Classical spins with off-diagonal, Dzyaloshinskii–Moriya and pseudo-dipolar terms on the triangular lattice, with J₁, Γ₁, D₁ and P₂

The infinite triangular lattice consists of the integer points (x, y), with metric R² = x² + xy + y². Each site has a classical unit vector S in three dimensions, and each pair of class 1 has the energy J₁ S·S′ − Γ₁ n_αn_β(S_αS′_β + S_βS′_α) + D₁ n·(S×S′) and each pair of class 2 has the energy P₂(n·S)(n·S′). For the separation (x, y) from S to S′, n is the shortest integer vector along (x + y, −x, −y), and α, β are the axes on which n is not zero.

class | R² | example | pairs per site
1 | 1 | (0,0) to (1,0) | 3
2 | 3 | (0,0) to (1,1) | 3

Bound the ground-state energy per site, E₀, for (J₁, Γ₁, D₁, P₂) = (−1, 1, −4, 1), (−1, −2, 4, 2), (−4, −2, −1, −1) and (1, −3, −5, −1).

Decimal bounds, including those on singular values, are rounded outwards (lower ones down, upper ones up). Gaps come from the printed bounds.

The Luttinger–Tisza method relaxes |S| = 1 on every site to ⟨|S|²⟩ = 1 on average. The energy is then a quadratic form in Fourier modes, so E₀ ≥ min λ(k), where λ is the lowest eigenvalue of Λ = ½ Σ M e^(ik·r), summed over the separations r, with M the matrix of a bond S·MS′. Here k·r = ux + vy. The nonzero upper entries are
Λ(x,x) = J₁(cos u + cos(u−v) + cos v) + P₂(cos(2u−v) + 4cos(u+v) + cos(u−2v))
Λ(x,y) = Γ₁ cos u + D₁(i sin(u−v) − i sin v) − P₂(2cos(2u−v) + 2cos(u+v) − cos(u−2v))
Λ(x,z) = Γ₁ cos v + D₁(i sin u + i sin(u−v)) + P₂(cos(2u−v) − 2cos(u+v) − 2cos(u−2v))
Λ(y,y) = J₁(cos u + cos(u−v) + cos v) + P₂(4cos(2u−v) + cos(u+v) + cos(u−2v))
Λ(y,z) = Γ₁ cos(u−v) + D₁(i sin u + i sin v) − P₂(2cos(2u−v) − cos(u+v) + 2cos(u−2v))
Λ(z,z) = J₁(cos u + cos(u−v) + cos v) + P₂(cos(2u−v) + cos(u+v) + 4cos(u−2v))

Symmetric points of the zone, with some exact eigenvalues, are:
k₁ = (0°, 0°): 3J₁ + 2Γ₁, 3J₁ − Γ₁ + 9P₂ (×2)
k₂ = (180°, 0°): −J₁ − Γ₁ − 9P₂, and two more
k₃ = (−120°, 120°): (−3J₁ − 2Γ₁)/2, (Γ₁ + 18P₂ − 3J₁)/2 (×2)

For (−1, 1, −4, 1), the largest singular value of M is at most 6.179 in class 1 and 6 in class 2, so term by term E₀ ≥ −3·6.179 − 3·6 ≥ −36.54.
In floating point, λ = −1, −9, 1/2 at the symmetric points. The least found is −11.7428, at k = (113.5°, 0°). A grid of N steps along each reciprocal period misses at most B(2π/N)²/8, where B sums bounds on Λ's second derivatives in those phases. With B = 104, the grids N = 8, 64, 8192 (refined only where needed, in interval arithmetic) have the least λ = −11.2042, −11.7414, −11.74275, and so prove E₀ ≥ −19.3, −11.87, −11.7428, in 0.1 s. The eigenvector there is elliptical, with axis ratio 0.78.
Coplanar spins, optimized in the 13-site cell with periods (1,0), (−6,13) (directions not listed), have energies per site, coupling by coupling, of (−0.29919, −0.52960, −8.99286, −1.79514) and E ≤ −11.6167. So −11.7428 ≤ E₀ ≤ −11.6167. Relative to the size of the upper bound, the gaps were 215% (terms) and 1.1% (Luttinger–Tisza).

For (−1, −2, 4, 2), the largest singular value of M is 7 in class 1 and 12 in class 2, so term by term E₀ ≥ −3·7 − 3·12 = −57.
Here λ = −7, −15, 7/2 at the symmetric points. The least found is −39/2, at k = (60°, −60°). With B = 188, the grids N = 8, 64, 8192 have the least λ = −17.0435, −19.4588, −19.5000, and so prove E₀ ≥ −31.6, −19.69, −19.5001. The eigenvector there is linearly polarized.
Noncoplanar spins, optimized in the 12-site cell with periods (2,2), (−2,4) (directions not listed), have energies (−0.41544, −0.84241, −0.02245, −17.86778) and E ≤ −19.1480. So −19.5001 ≤ E₀ ≤ −19.1480. The gaps were 198% (terms) and 1.8% (Luttinger–Tisza).

For (−4, −2, −1, −1), the largest singular value of M is at most 6.1962 in class 1 and 6 in class 2, so term by term E₀ ≥ −3·6.1962 − 3·6 ≥ −36.59.
Here λ = −19, −2.7720, −4 at the symmetric points. The least found is −19, at k₁. With B = 108, the grids N = 8, 64, 8192 each have the least λ = −19, and so prove E₀ ≥ −27.4, −19.14, −19.0001.
Parallel spins along (1,0,−1) have energies (−12, 2, 0, −9) and E = −19. So −19.0001 ≤ E₀ ≤ −19. The gaps were 93% (terms) and 0.00053% (Luttinger–Tisza, all from the grid and rounding).

For (1, −3, −5, −1), the largest singular value of M is at most 8.589 in class 1 and 6 in class 2, so term by term E₀ ≥ −3·8.589 − 3·6 ≥ −43.77.
Here λ = −3, −9.7446, −12 at the symmetric points. The least found is −12.7917, at k = (102.4°, 51.2°). With B = 116, the grids N = 8, 64, 8192 have the least λ = −12.7377, −12.7907, −12.79169, and so prove E₀ ≥ −21.7, −12.94, −12.7917, in 0.1 s. The eigenvector there is elliptical, with axis ratio 0.89.
Coplanar spins, optimized in the 7-site cell with periods (1,1), (−3,4) (directions not listed), have energies (1.019016, 0.133321, −12.341225, −1.583410) and E ≤ −12.7722. So −12.7917 ≤ E₀ ≤ −12.7722. The gaps were 243% (terms) and 0.15% (Luttinger–Tisza).